Error bounds on the electric field gradient at N′ in isocyanogen

Isocyanogen, CNCN, is linear, in the order C–N–C′–N′ along z. It has C–N = 1.19 Å, N–C′ = 1.31 Å and C′–N′ = 1.16 Å. Ĥ is the Coulomb Hamiltonian of 8 electrons (18 more are frozen) in 9 orbitals: 8σ² 9σ² 2π⁴ of Hartree–Fock (RHF) in cc-pVDZ, and the lowest 5 of the 7 virtual combinations closest to the STO-3G space. Its rounded integrals define a finite-basis problem, not the continuum one. Energies are in mEh, with totals counted from E(RHF) = −184.574 Eh. The Fock levels are 8σ −606 (92% on N′), 9σ −548 (94% on C), 2π −477 (45% on N′), 3π 156 (54% on C), 4π 376 (37% on C′) and 10σ 426 (50% on C′). Percentages are uncertified weights of orbitals on atoms and, below, of vectors in excitations i → a of the RHF determinant (only the largest are listed).

ψ is the lowest of 1386 ¹A₁ states (in C₂v), and A is the electric field gradient at N′, Σq(3z² − r²)/r⁵ over all other charges q, about that nucleus (in a.u.). Operators are projected on these states. Enclose ⟨A⟩ in ψ from the means E, a and standard deviations σ, Δ of Ĥ, A in trial states φ: configuration interaction truncated by excitation rank. A sharp floor under the second level may be used. Bounds are rounded outwards. Widths are taken from the printed bounds; other table entries, intermediate steps and diagnostics use unrounded values.

As an exception, ratios quoted in the text come from the printed numbers. Bounds on sin θ and the margin after ± are rounded up, and the worst-case cos θ down.

The one-electron matrix of A has the rounded eigenvalues −1.829, −0.069 (×2), −0.018, −0.008 (×2), −0.005, 1.268 (×2), and the nuclei and frozen electrons add 0.250. Filling the unrounded ones from either end with 4 pairs gives A₋ = −3.72 ≤ A ≤ A₊ = 5.3. Shell by shell, RHF gives 0.250 (nuclei and frozen electrons) − 2×1.305 (8σ) − 2×0.040 (9σ) + 4×0.411 (2π) ≈ −0.80. The determinant's Δ² = 2×0.794² (8σ → 10σ) + 4×0.484² (2π → 4π) + 4×0.418² (2π → 3π) + 2×0.132² (9σ → 10σ) ≈ 1.71², and its σ² = 319² is 37% 2π² → 4π², 26% 2π² → 3π² and 10% 2π² → 3π 4π. The second ¹A₁ level (90% 2π → 3π), rounded down, is β = 246. A verified Cholesky factorization of Ĥ − β plus a rank-one term proves that only ψ lies below it (this step needs the whole matrix, and is not timed below).

Write ψ = φ cos θ + χ sin θ, with χ ⊥ φ. Any admixture of levels above β adds to the spread of φ's energy, so (Temple, Eckart) tan θ ≤ σ/(β − E), which for CISD is 101.3/(246 + 75.5): at worst, sin θ = 0.3006 and cos θ = 0.9537. If B ⪰ 0 has mean b in φ, Cauchy–Schwarz gives ⟨B⟩ ≥ ⟨ψ|B|φ⟩²/b ≥ (b cos θ − Δ sin θ)²/b for a positive bracket (Weinhold). Here a = −0.689 and Δ = 1.651. For B = A + 3.72 the bracket is 3.031×0.9537 − 1.651×0.3006 = 2.394, so ⟨A⟩ ≥ −3.72 + 2.394²/3.031 ≈ −1.83. For B = 5.3 − A the bracket is 5.989×0.9537 − 1.651×0.3006 = 5.215, so ⟨A⟩ ≤ 5.3 − 5.215²/5.989 ≈ 0.76. Without Δ, the bound a ± (A₊ − A₋) sin θ = −0.689 ± 2.72 is 2.1 times as wide.

The same steps for each trial state, with the milliseconds taken to find it, give:
φ | dimension | ms | E | σ | a | Δ | sin θ ≤ | lower | upper
RHF | 1 | <0.1 | 0.0 | 319 | −0.797 | 1.71 | 0.793 | −3.66 | 4.39
CISD | 68 | 0.5 | −75.5 | 101 | −0.689 | 1.65 | 0.301 | −1.83 | 0.76
CISDT | 280 | 4 | −77.2 | 82.4 | −0.686 | 1.65 | 0.248 | −1.61 | 0.45
CISDTQ | 726 | 34 | −80.3 | 17.2 | −0.673 | 1.65 | 0.0528 | −0.86 | −0.48
CISDTQ5 | 1128 | 150 | −80.4 | 10.4 | −0.673 | 1.65 | 0.0318 | −0.78 | −0.56
CISDTQ56 | 1339 | 270 | −80.4 | 1.47 | −0.672 | 1.65 | 0.00452 | −0.688 | −0.657

The RHF value, −0.7974, is first excluded by CISDTQ5, and CISDTQ56 proves that correlation in this space raises ⟨A⟩ by 0.109 to 0.141 a.u. ⟨A⟩ is negative, as CISDTQ is the first to prove. The width at CISDTQ56 is 25% of 0.125, the distance from RHF's −0.797 to the uncertified true −0.672.

Diagonalization (uncertified) gives E₀ = −80.40 and ⟨A⟩ = −0.6725, and locates the slack. For some of the trial states, the table compares the bound on sin θ that an exact E₀ would allow with the true value, and then shows what the error χ is made of and how much it changes ⟨A⟩:
φ | E − E₀ | Eckart's √((E − E₀)/(β − E₀)) | true sin θ | χ | cosine of χ and (A − a)φ | linear term, sin 2θ ⟨χ, Aφ⟩ | ⟨A⟩ − a
CISD | 4.9 | 0.13 | 0.054 | 53% quadruples | 0.078 | 0.014 | 0.017
CISDT | 3.2 | 0.099 | 0.041 | 89% quadruples | 0.083 | 0.011 | 0.014
CISDTQ | 0.096 | 0.018 | 0.0059 | 62% 5-fold excitations | 0.034 | 0.00066 | 0.00071
CISDTQ5 | 0.034 | 0.011 | 0.0034 | 95% 6-fold excitations | 0.016 | 0.00018 | 0.00020
CISDTQ56 | 0.00049 | 0.0013 | 0.00034 | 92% 7-fold excitations | 0.0051 | 5.8×10⁻⁶ | 6.1×10⁻⁶

At CISDT, the bound on sin θ is 6.0 times the truth: it allows for an error only 326 above E₀, while the root-mean-square excitation is 1990. For CISDT, (A − a)φ is 91% singles and χ mainly quadruples, and taking the two as parallel overstates the linear term 12-fold.

With CISDTQ56's sin θ ≤ 0.00452, other observables are bounded too:
observable | range | RHF | a | Δ | lower | upper
dipole moment μ_z, Σqz over all charges q, about the centre of nuclear charge (in D) | [−45, 62] | −1.52 | −1.35 | 7.29 | −1.42 | −1.28
quadrupole moment Θ_zz, ½Σq(3z² − r²) over all charges q, about the centre of nuclear charge (in ea₀²) | [−28.3, 56] | −6.42 | −6.13 | 9.30 | −6.22 | −6.04

Varying C–N, with new orbitals, CISDTQ56 gives:
C–N | β − E | σ | sin θ ≤ | range | a | Δ | lower | upper
1.00 Å | 372 | 1.73 | 0.00464 | [−4.12, 5.36] | −0.697 | 1.77 | −0.714 | −0.680
1.19 Å | 326 | 1.47 | 0.00452 | [−3.72, 5.3] | −0.672 | 1.65 | −0.688 | −0.657
1.30 Å | 278 | 1.34 | 0.00483 | [−3.39, 5.27] | −0.675 | 1.53 | −0.690 | −0.659